Quantum free energy of a well with a radial quartic term at T = 1/3

With ħ and Boltzmann's constant 1, H = (p_x² + p_y²)/2 + V on the whole plane, and V = −2x² + (9/2)y² + (x² + y²)². Bound F = −T ln Z, where Z = tr e^(−H/T).

Bounds are rounded outwards (lower ones down, upper ones up), and the gaps between them come from the printed numbers, unless stated otherwise.

Expanded, V = x⁴ + 2x²y² + y⁴ − 2x² + (9/2)y².

Take a Gaussian state centred at 0 with covariances [3/7, 0; 0, 1/7] in position and [5/8, 0; 0, 7/4] in momentum. By Wick, ⟨x⁴⟩ = 27/49, ⟨x²y²⟩ = 3/49, ⟨y⁴⟩ = 3/49, ⟨x²⟩ = 3/7 and ⟨y²⟩ = 1/7, so ⟨H⟩ = 19/16 + 27/49 + 6/49 + 3/49 − 6/7 + 9/14 = 1339/784. The covariances' product has eigenvalues (n + ½)² = 1/4, 15/56, and those Bose occupations give the entropy S = Σ[(n + 1)ln(n + 1) − n ln n] ≈ 0.0886. Any state has ⟨H⟩ − TS ≥ F (Gibbs–Bogoliubov), so F ≤ 1.6784.

Oscillator states |n,m⟩ of frequencies 5/4 and 7/2 have ⟨H⟩ ≈ 0.96n² + 0.45714nm + 0.12245m² + 0.21357n + 3.3867m + 1.6859, whose lowest values are 1.686, 2.859, 5.195, 5.953, 6.826, 8.949. By Peierls's inequality their Boltzmann factors sum to at most Z, so all those with n, m ≤ 17 together give F ≤ 1.6762.

From below, V = (1/4)x² + (27/4)y² − 81/64 + P with P = (x² + y² − 9/8)² ≥ 0. Dropping P lowers every level, and leaves a harmonic well with floor −81/64 and ω² = 1/2, 27/2. The floor plus Σ T ln(2 sinh(ω/2T)), about −1.26563 + 0.31099 + 1.83711, gives F ≥ 0.8824.

Golden–Thompson, tr e^(A+B) ≤ tr e^A e^B, puts F above its classical value: Z ≤ (T/2π) ∫e^(−V/T). The first factor is 0.053052, and interval arithmetic puts the integral at most 9.1994, so F ≥ 0.2391.

Jensen's inequality for paths about their centroid (Feynman–Hibbs) smears V with variance 1/(12T) = 1/4 into x⁴ + 2x²y² + y⁴ + (13/2)y² + 9/8. The same formula then bounds Z from below, with an integral of at least 0.01830, so F ≤ 2.3125.

Another split, picked for its gap in a larger basis, is V = (8/3)x² + (55/6)y² − 49/9 + P with P = (x² + y² − 7/3)². Now keep P, and let Π project on the harmonic well's states of few quanta. The levels of ΠHΠ bound F from above. Replacing P by the smaller PΠ(ΠPΠ)⁻¹ΠP (Bazley–Fox) bounds it from below, and changes only finitely many harmonic levels, so the rest sum exactly. Gaps are relative to the estimated mean energy above V's minimum, Δ ≈ 2.65.
quanta | states | F ≥ | F ≤ | gap/Δ | time
1 | 3 | 1.258 | 1.954 | 26% | <0.01 s
2 | 6 | 1.565 | 1.601 | 1.4% | <0.01 s
4 | 15 | 1.5751 | 1.5852 | 0.38% | <0.01 s
6 | 28 | 1.57733 | 1.57815 | 0.031% | <0.01 s
8 | 45 | 1.57744 | 1.57771 | 0.010% | 0.01 s
12 | 91 | 1.5774902 | 1.5774956 | 0.00020% | 0.03 s
16 | 153 | 1.5774910 | 1.5774913 | 1.1×10⁻⁵% | 0.08 s
With 15 states the first levels lie in [1.595, 1.605], [2.51, 2.55], [4.39, 4.50], [5.122, 5.129], [6.28, 6.33], [6.54, 6.86]. With the first split, 45 states would leave an unrounded gap of 2.0% of Δ.

These are the bounds on F over a range of temperatures, with each simple method's parameters chosen anew.
T | harmonic: F ≥ | classical: F ≥ | 153 states | Gaussian: F ≤ | Peierls: F ≤ | Hibbs: F ≤
2/3 | 0.660 | 0.527 | [1.437, 1.438] | 1.587 | 1.563 | 1.620
1/3 | 0.882 | 0.239 | [1.577, 1.578] | 1.679 | 1.677 | 2.313
1/6 | 0.934 | −0.140 | [1.597, 1.598] | 1.688 | 1.686 | 4.205
1/12 | 0.941 | −0.452 | [1.597, 1.598] | 1.688 | 1.686 | 11.153